Three-index conditions on a few orbitals: the H₈⁻ antiprism at 1.3 Å, (9e, 8o)

The 8 protons form a square antiprism, whose edges all have the length 1.3 Å. H is the Coulomb Hamiltonian of 9 electrons in the 8 natural orbitals of a ²B₂ CASSCF/cc-pVDZ solution. This finite model is defined by its integrals in double precision, and its lower bounds say nothing about the continuum.

Orbitals (C2v labels; main atomic weights):
1 (a₁): σ; H1/H2/H3/H4/H5/H7 1s 73%, H6/H8 1s 26%
2 (b₂): σ; H1/H2/H3/H4 1s 54%, H5/H7 1s 45%
3 (b₁): σ; H6/H8 1s 52%, H1/H2/H3/H4 1s 47%
4 (a₁): mixed; H1/H2/H3/H4 1s 49%, H6/H8 1s 25%
5 (b₂): σ*; H5/H7 1s 47%, H1/H2/H3/H4 1s 37%, non-valence 16%
6 (b₁): σ*; H1/H2/H3/H4 1s 52%, H6/H8 1s 46%
7 (a₁): σ*; H5/H7 1s 51%, H6/H8 1s 46%
8 (a₂): σ*

The determinant Φ with occupations |22221000⟩ and unpaired spins up lies at −4.0172 hartree. E is H's lowest doublet eigenvalue, in millihartree (mEh) from there, and −E will be called the correlation energy. On which orbitals must T1 and T2′ be imposed to mend the DQG lower bound?

Energy bounds are rounded outwards (lower ones down, upper ones up). The gaps and percentages that follow come from the printed numbers.

⟨H⟩ is linear in the one- and two-electron density matrices (the moments), so its minimum under conditions that every state obeys is a lower bound, here certified in interval arithmetic. The minimizing moments are called the optimum. With annihilators a, occupations n = a†a and their total N, ⟨B†B⟩ ≥ 0 for any linear combination B of monomials aa (D), a†a† (Q) or a†a (G). For aaa (T1) or a†aa (T2), the three-electron terms cancel in ⟨B†B + BB†⟩ ≥ 0. T2′ is ⟨B†B + CC†⟩ ≥ 0, where C is of type a†aa and B adds single annihilators to it. With S_z = S = 1/2, the sum rules are ⟨X(N↑ − 5)⟩ = ⟨X(N↓ − 4)⟩ = ⟨XS₊⟩ = 0 for X = 1 or a†a.

Full CI (588 ²B₂ functions) gives a state Ψ with the leading weights |22221000⟩ 0.881, |22211010⟩ 0.011, |22111110⟩ 0.0099, |21211101⟩ 0.0098, |22210101⟩ 0.0079, |22021200⟩ 0.0074 and occupations 1.982, 1.945, 1.942, 1.924, 0.991, 0.083, 0.067, 0.066. Another doublet lies only about 60 mEh higher, so an optimum may resemble a mixture of states more than Ψ. Ψ proves E ≤ −100.841 and is numerically exact, so a lower bound's gap to that is its own slack. DQG gives E ≥ −135.7 in 0.7 s, a gap of 34.859 mEh, or 35% of the correlation energy.

Restricted to k orbitals, T1 and T2′ are matrices with one row for each operator, or C(2k,3) + 2k C(2k,2) + 2k rows. The DQG optimum, with (uncertified) occupations 1.972, 1.925, 1.919, 1.902, 0.938, 0.161, 0.092, 0.090, violates them by over 10⁻⁵ on 5 of the 28 pairs, 37 of the 56 triples and 70 of the 70 quadruples of orbitals. An eigenvalue is the least value of a condition's mean square over B with coefficients of norm 1. Each line below adds the conditions on one of the most violated sets to DQG, or on all sets of a size at once, as separate matrices.
orbitals | rows | lowest eigenvalue | E ≥ | DQG gap closed
{4,8} | 32 | −0.0071 | −135.7 | 0%
{4,7} | 32 | −0.0064 | −135.7 | 0%
{2,3,6} | 116 | −0.016 | −134.8 | 2.6%
{4,5,6} | 116 | −0.012 | −135.6 | 0.3%
{2,3,5} | 116 | −0.011 | −135.5 | 0.6%
{2,3,5,6} | 288 | −0.033 | −131.9 | 11%
{2,3,6,7} | 288 | −0.016 | −134.8 | 2.6%
{2,3,6,8} | 288 | −0.016 | −134.7 | 2.9%
{2,3,5,7} | 288 | −0.016 | −135.2 | 1.4%
all pairs | 896 | – | −135.6 | 0.3%
all triples | 6496 | – | −133.8 | 5.5%

Now grow the best of those quadruples, 2, 3 [σ] and 5, 6 [σ*], by adding each time the orbital that exposes the lowest eigenvalue. The DQG optimum violates T1 on the set. Take B₁ = a₆↓a₆↑a₅↓, B₂ = a₆↓a₃↑a₂↓, B₃ = a₅↓a₂↓a₂↑ and B₄ = a₆↓a₃↓a₂↑ (braces are anticommutators).
rounded mean of | Ψ | DQG
{B₁†, B₁} = n₅↓n₆↑n₆↓ + (1−n₅↓)(1−n₆↑)(1−n₆↓) = 1 − n₅↓ − n₆↑ − n₆↓ + n₅↓n₆↑ + n₅↓n₆↓ + n₆↑n₆↓ | 0.9182 | 0.8883
{B₂†, B₂} = n₂↓n₃↑n₆↓ + (1−n₂↓)(1−n₃↑)(1−n₆↓) | 0.0248 | 0.0265
{B₃†, B₃} = n₂↑n₂↓n₅↓ + (1−n₂↑)(1−n₂↓)(1−n₅↓) | 0.0250 | 0.0204
{B₄†, B₄} = n₂↑n₃↓n₆↓ + (1−n₂↑)(1−n₃↓)(1−n₆↓) | 0.0242 | 0.0157
{B₁†, B₂} = [n₆↓ + (1−n₆↓)]a†₅↓a†₆↑a₃↑a₂↓ = a†₅↓a†₆↑a₃↑a₂↓ | 0.0521 | 0.0967
{B₁†, B₃} = [n₅↓ + (1−n₅↓)]a†₆↑a†₆↓a₂↓a₂↑ = a†₆↑a†₆↓a₂↓a₂↑ | −0.0199 | 0.0223
{B₁†, B₄} = [n₆↓ + (1−n₆↓)]a†₅↓a†₆↑a₃↓a₂↑ = a†₅↓a†₆↑a₃↓a₂↑ | −0.0156 | −0.0591
{B₂†, B₃} = −[n₂↓ + (1−n₂↓)]a†₃↑a†₆↓a₅↓a₂↑ = −a†₃↑a†₆↓a₅↓a₂↑ | −0.0052 | −0.0074
{B₂†, B₄} = [n₆↓ + (1−n₆↓)]a†₂↓a†₃↑a₃↓a₂↑ = a†₂↓a†₃↑a₃↓a₂↑ | −0.0004 | 0.0021
{B₃†, B₄} = [n₂↑ + (1−n₂↑)]a†₂↓a†₅↓a₆↓a₃↓ = a†₂↓a†₅↓a₆↓a₃↓ | 0.0045 | 0.0066
For B = B₁ − 4B₂ − 4B₃ + 5B₄, the last column gives ⟨B†B + BB†⟩ = 0.8883 + 16×0.0265 + 16×0.0204 + 25×0.0157 − 8×0.0967 − 8×0.0223 − 10×0.0591 − 32×0.0074 − 40×0.0021 − 40×0.0066 = −0.0966, against 1.5760 in Ψ.
The DQG optimum violates T2′ on the set. Take B₁ = a†₂↑a₆↑a₃↓ and B₂ = a†₂↓a₆↓a₃↓.
rounded mean of | Ψ | DQG
{B₁†, B₁} = (1−n₂↑)n₃↓n₆↑ + n₂↑(1−n₃↓)(1−n₆↑) = n₂↑ − n₂↑n₃↓ − n₂↑n₆↑ + n₃↓n₆↑ | 0.016 | 0.004
{B₂†, B₂} = (1−n₂↓)n₃↓n₆↓ + n₂↓(1−n₃↓)(1−n₆↓) | 0.020 | −0.002
{B₁†, B₂} = −[n₃↓ + (1−n₃↓)]a†₂↓a†₆↑a₆↓a₂↑ = −a†₂↓a†₆↑a₆↓a₂↑ | −0.002 | −0.008
The last column's −0.002 for B₂ is already impossible, and the cross term makes it worse. For B = B₁ + B₂, ⟨B†B + BB†⟩ = 0.004 − 0.002 − 2×0.008 = −0.014, against 0.032 in Ψ. With 288 rows on {2,3,5,6} (0.8 s), E ≥ −131.9: 11% of the DQG gap is closed.

Adding orbital 1, 4, 7 or 8 would expose an eigenvalue of −0.0021, −0.018, −0.0091 or −0.0087, so 4 [mixed] is next. The previous optimum violates T1 on the enlarged set. Take B₁ = a₆↓a₆↑a₅↓ and B₂ = a₅↓a₄↓a₄↑.
rounded mean of | Ψ | optimum
{B₁†, B₁} = n₅↓n₆↑n₆↓ + (1−n₅↓)(1−n₆↑)(1−n₆↓) = 1 − n₅↓ − n₆↑ − n₆↓ + n₅↓n₆↑ + n₅↓n₆↓ + n₆↑n₆↓ | 0.918 | 0.875
{B₂†, B₂} = n₄↑n₄↓n₅↓ + (1−n₄↑)(1−n₄↓)(1−n₅↓) | 0.021 | 0.008
{B₁†, B₂} = [n₅↓ + (1−n₅↓)]a†₆↑a†₆↓a₄↓a₄↑ = a†₆↑a†₆↓a₄↓a₄↑ | −0.081 | −0.118
In the last column the cross term's size exceeds the Cauchy–Schwarz limit √(0.875×0.008) = 0.084. For B = B₁ + 6B₂, ⟨B†B + BB†⟩ = 0.875 + 36×0.008 − 12×0.118 = −0.253, against 0.702 in Ψ.
The previous optimum violates T2′ on the enlarged set. For B = a†₃↓a₅↑a₄↑, {B†, B} = (1−n₃↓)n₄↑n₅↑ + n₃↓(1−n₄↑)(1−n₅↑) = n₃↓ − n₃↓n₄↑ − n₃↓n₅↑ + n₄↑n₅↑ has the mean 0.021 in Ψ, but −0.002 in that optimum. With 580 rows on {2,3,4,5,6} (1.2 s), E ≥ −130.2: 16% of the DQG gap is closed.

Adding orbital 1, 7 or 8 would expose an eigenvalue of −0.0093, −0.019 or −0.018, so 7 [σ*] is next. The previous optimum violates T1 on the enlarged set. Take B₁ = a₆↓a₄↓a₂↓ and B₂ = a₇↓a₃↓a₂↓.
rounded mean of | Ψ | optimum
{B₁†, B₁} = n₂↓n₄↓n₆↓ + (1−n₂↓)(1−n₄↓)(1−n₆↓) = 1 − n₂↓ − n₄↓ − n₆↓ + n₂↓n₄↓ + n₂↓n₆↓ + n₄↓n₆↓ | 0.0136 | 0.0119
{B₂†, B₂} = n₂↓n₃↓n₇↓ + (1−n₂↓)(1−n₃↓)(1−n₇↓) | 0.0093 | 0.0032
{B₁†, B₂} = [n₂↓ + (1−n₂↓)]a†₄↓a†₆↓a₇↓a₃↓ = a†₄↓a†₆↓a₇↓a₃↓ | 0.0065 | 0.0088
In the last column the cross term's size exceeds the Cauchy–Schwarz limit √(0.0119×0.0032) = 0.0062. For B = B₁ − 2B₂, ⟨B†B + BB†⟩ = 0.0119 + 4×0.0032 − 4×0.0088 = −0.0105, against 0.0248 in Ψ.
The previous optimum violates T2′ on the enlarged set. Take B₁ = a†₄↓a₇↑a₆↑ and B₂ = a†₇↓a₇↑a₆↑.
rounded mean of | Ψ | optimum
{B₁†, B₁} = (1−n₄↓)n₆↑n₇↑ + n₄↓(1−n₆↑)(1−n₇↑) = n₄↓ − n₄↓n₆↑ − n₄↓n₇↑ + n₆↑n₇↑ | 0.903 | 0.866
{B₂†, B₂} = n₆↑n₇↑(1−n₇↓) + (1−n₆↑)(1−n₇↑)n₇↓ | 0.007 | 0.000
{B₁†, B₂} = −[n₆↑n₇↑ − (1−n₆↑)(1−n₇↑)]a†₇↓a₄↓ = (1 − n₆↑ − n₇↑)a†₇↓a₄↓ | −0.042 | −0.053
In the last column B₂ has a mean square of about zero, which by Cauchy–Schwarz leaves no room for such a cross term. For B = B₁ + 11B₂, ⟨B†B + BB†⟩ = 0.866 + 121×0.000 − 22×0.053 = −0.300, against 0.826 in Ψ. With 1,024 rows on {2,3,4,5,6,7} (2.0 s), E ≥ −126.4: 27% of the DQG gap is closed.

Adding orbital 1 or 8 would expose an eigenvalue of −0.019 or −0.024, so 8 [σ*] is next. With 1,652 rows on {2,3,4,5,6,7,8} (4.3 s), E ≥ −118.53: 49% of the DQG gap is closed.

Orbital 1 [σ] comes last. With 2,496 rows on {1,2,3,4,5,6,7,8} (11 s), E ≥ −102.269: 96% of the DQG gap is closed, and 1.428 mEh (1.4% of the correlation energy) is left.

So 7 of the 8 orbitals, with 66% of the rows, bring 51% of what all 8 gain.